Weighted clusters for the spin-1 Heisenberg model on the stacked kagome lattice, J = (1, 1)

Spins 1 sit on the infinite stacked kagome lattice (identical layers directly above each other). Its 3D cell has three sites (A1 to A3), and A2(0,1,0) is A2 shifted by (0,1,0) cells. Each cell's nine bonds form two symmetry classes:
class 1, J₁ = 1: A1–A2, A1–A2(0,1,0), A1–A3, A1–A3(−1,1,0), A2–A3, A2–A3(−1,0,0) (in a layer, making sheets)
class 2, J₂ = 1: A1–A1(0,0,1), A2–A2(0,0,1), A3–A3(0,0,1) (between layers, making chains)
H = Σ J Sᵢ·Sⱼ counts each bond once, with ħ = 1. Bound the ground-state energy per site, e.

Bounds are rounded outwards (lower ones down, upper ones up). Unless stated otherwise, gaps and percentages come from the printed numbers.

Let c₁, c₂ be the means of ⟨S·S⟩ over each class. Then e = 2c₁ + c₂. Adding angular momenta shows 4c₁ + 2c₂ ≥ −7 on a six-arm star (A1, A2, A3, A1(0,0,1), A1(0,0,−1), A2(0,1,0), A3(−1,1,0)). Multiplying by 0.5 gives e ≥ −3.5000.

Any state bounds e from above. These repeat a unit along the given cell vectors, perhaps with commuting or disjoint gates on top, so that interval arithmetic can evaluate them on the infinite lattice.
optimized unit | repeated by | e ≤
six unentangled spins | (1,0,0) (0,1,0) (0,0,2) | −2 + 10⁻⁶
six spins with 18 commuting gates exp(−iθSᶻSᶻ), one a bond, in local axes | (1,0,0) (0,1,0) (0,0,2) | −2.2650
one 10-site and one 2-site cluster | (1,0,0) (1,−2,0) (0,0,2) | −2.1512
one 6-site cluster joined by two 3-site gates | (1,0,0) (0,1,0) (0,0,2) | −2.2322

For Anderson's cluster bound, spread one cell's total couplings, 6 for c₁ and 3 for c₂, over the matching terms in a cluster, to make an operator W. Averaged over its symmetry copies, ⟨W⟩ = 3e in the ground state, so e ≥ λ/3 for its lowest eigenvalue λ. The weights can be tuned, and other terms added with weights that cancel over equivalent places, since neither changes that average. These are six of 30 clusters tried with tuned weights, each the best trade-off of bound and simplicity in its size range, except III, picked as a weaker contrast:
I, a class-2 bond with two of its ten neighbours: A1, A1(0,0,1), A2, A3
II, a class-1 triangle with two of its twelve neighbours: A1, A2, A3, A2(0,0,1), A2(0,0,−1)
III, a square with two of its 14 neighbours: A1, A2, A2(0,0,1), A1(0,0,1), A3, A3(0,0,1)
IV, A1 with its six neighbours: A1, A1(0,0,1), A1(0,0,−1), A2, A3, A2(0,1,0), A3(−1,1,0)
V, A1 with its six neighbours and one further site: A1, A2, A3, A2(0,1,0), A3(−1,1,0), A1(0,0,1), A1(0,0,−1), A2(−1,1,0)
VI, A1 with its six neighbours and three further sites: A1, A2, A3, A2(0,1,0), A3(−1,1,0), A1(0,0,1), A1(0,0,−1), A2(−1,1,0), A2(0,1,1), A2(0,1,−1)

The table has certified lower bounds on e, with the number of free weights in brackets. The gap is from a row's best bound to the best trial state's energy, relative to that energy's magnitude, 2.2650.
cluster | sites | bonds by class | equal weights | tuned weights | added pair terms | added four-site terms | gap | seconds
I | 4 | 3+1 | −3.3334 | −3.1055 (1) | −3.0364 (2) | none free | 34% | <0.1
II | 5 | 3+2 | −2.8992 | −2.8355 (1) | −2.7418 (2) | none free | 21% | 0.2
III | 6 | 6+3 | −3.0283 | none free | none free | none free | 34% | 0.1
IV | 7 | 6+2 | −2.8334 | −2.6527 (1) | −2.5749 (2) | none free | 14% | 0.5
V | 8 | 7+2 | −3.0365 | −2.6527 (6) | −2.5737 (26) | −2.5706 (74) | 13% | 5
VI | 10 | 9+4 | −3.2494 | −2.6194 (8) | −2.5442 (40) | not run | 12% | 71
On VI, tuned weights close 64% of the gap from −3.2494 and added pair terms 7.6%. The 5 sites of II beat the 6 of III by 0.2865.

Number the sites of VI from 1 to 10. Each row's terms share its weight evenly.
for | terms | equal weight | mean in a ground state of that W | tuned weight
c₁ | 1–2 | 2/3 | 0.000 | 0.966
c₁ | 1–3 | 2/3 | 0.000 | 0.967
c₁ | 1–4 | 2/3 | −1.053 | 1.396
c₁ | 1–5 | 2/3 | −0.276 | 1.265
c₁ | 2–3 | 2/3 | −2.000 | 0.47
c₁ | 4–5 | 2/3 | −0.276 | 0.961
c₁ | 5–8 | 2/3 | −1.939 | 0
c₁ | 6–9, 7–10 | 4/3 | −1.492 | −0.025
c₂ | 1–6, 1–7 | 1.5 | −1.354 | 2.334
c₂ | 4–9, 4–10 | 1.5 | −1.354 | 0.666
Equal weights let c₁ be −2.000 on 2–3 but 0.000 on the equivalent 1–3. Tuning gives these two terms the weights 0.47 and 0.97, and both means become −0.680 in a mixture of the tuned W's lowest states. For total Sᶻ = 2, 3, 4, 5, 6, W's lowest levels are −7.8582, −7.8582, −7.8582, −7.8409, −7.7285, and no other sector goes below the least of them. With these rounded weights, interval Cholesky factorization proves W ≥ −7.8583, so e ≥ −2.6195. The table's −2.6194 comes from a separate certificate, with the weights tuned to seven decimals.

That optimum still tells apart operators that the lattice makes equivalent. Added terms equalize the sets (a), (b) and (c) in turn, each the best of up to four tried, using 14 of the 32 further free weights.
set | added terms | mean just before its turn | weight
(a) | (S·S)² on 1–2 | 1.599 | 0.08
(a) | (S·S)² on 1–3 | 1.599 | 0.077
(a) | (S·S)² on 1–4 | 1.644 | 0.136
(a) | (S·S)² on 1–5 | 1.587 | 0.036
(a) | (S·S)² on 2–3 | 1.000 | −0.107
(a) | (S·S)² on 4–5 | 1.371 | −0.142
(a) | (S·S)² on 5–8 | 1.608 | 0.001
(a) | (S·S)² on 6–9, 7–10 | 1.657 | −0.081
(b) | S·S on 1–8 | 0.314 | 0
(b) | S·S on 2–5 | 0.469 | −0.033
(b) | S·S on 3–4 | 0.463 | 0.033
(c) | S·S on 1–9, 1–10 | 0.527 | −0.778
(c) | S·S on 2–6, 2–7 | 0.537 | 0.619
(c) | S·S on 3–6, 3–7 | 0.537 | 0.618
(c) | S·S on 4–6, 4–7 | 0.533 | 0.351
(c) | S·S on 5–6, 5–7 | 0.540 | 0.088
(c) | S·S on 5–9, 5–10 | 0.390 | −0.898
The ten earlier weights are now 1.281, 1.301, 1.16, 1.589, 0.274, 0.319, 0.001, 0.075, 3.027, −0.027. With this rounding, W ≥ −7.6378, so e ≥ −2.5460, a gain of 0.0735. With unrounded weights, the three steps bring 65%, 1% and 34% of the gain. The table's −2.5442 comes from a separate certificate, with all 40 free weights tuned to seven decimals.

The best lower bound is the table's entry for VI with added pair terms, whose certificate isn't printed. So −2.5442 ≤ e ≤ −2.2650, which is 0.2650 to 0.5442 below the unentangled state's −2. Diagonalizing 12 sites with periods (1,0,1) (1,−1,−1) (0,1,−2) gives an uncertified −2.2018, which the upper bound rules out for the infinite lattice.
uncertified mean | optimum of cluster VI | best trial state | difference × coefficient in e
c₁ | −0.6314 | −0.5625 | 0.1378
c₂ | −1.2813 | −1.1401 | 0.1412
The last column adds up to 0.2790, which differs from cluster VI's gap of 0.2792 owing to rounding.

Retuning cluster IV, without added terms, at other values of J₂ gives these bounds, beside its uncertified means:
J₂ | e ≥ | c₁ | c₂
0.25 | −1.7875 | −0.78 | −0.92
0.5 | −2.0454 | −0.74 | −1.12
0.75 | −2.3387 | −0.71 | −1.22
1.25 | −2.9799 | −0.66 | −1.33
1.5 | −3.3162 | −0.64 | −1.36
2 | −4.0069 | −0.60 | −1.40
Used as a trial state at another J₂, the original ground state has energy e + (c₂)(J₂ − 1), which can't be below that row's bound. Since e ≤ −2.2650, J₂ = 2 gives c₂ ≥ (−4.0069 + 2.2650)/1 ≥ −1.742 and J₂ = 0.25 gives c₂ ≤ (−1.7875 + 2.2650)/(−0.75) ≤ −0.636.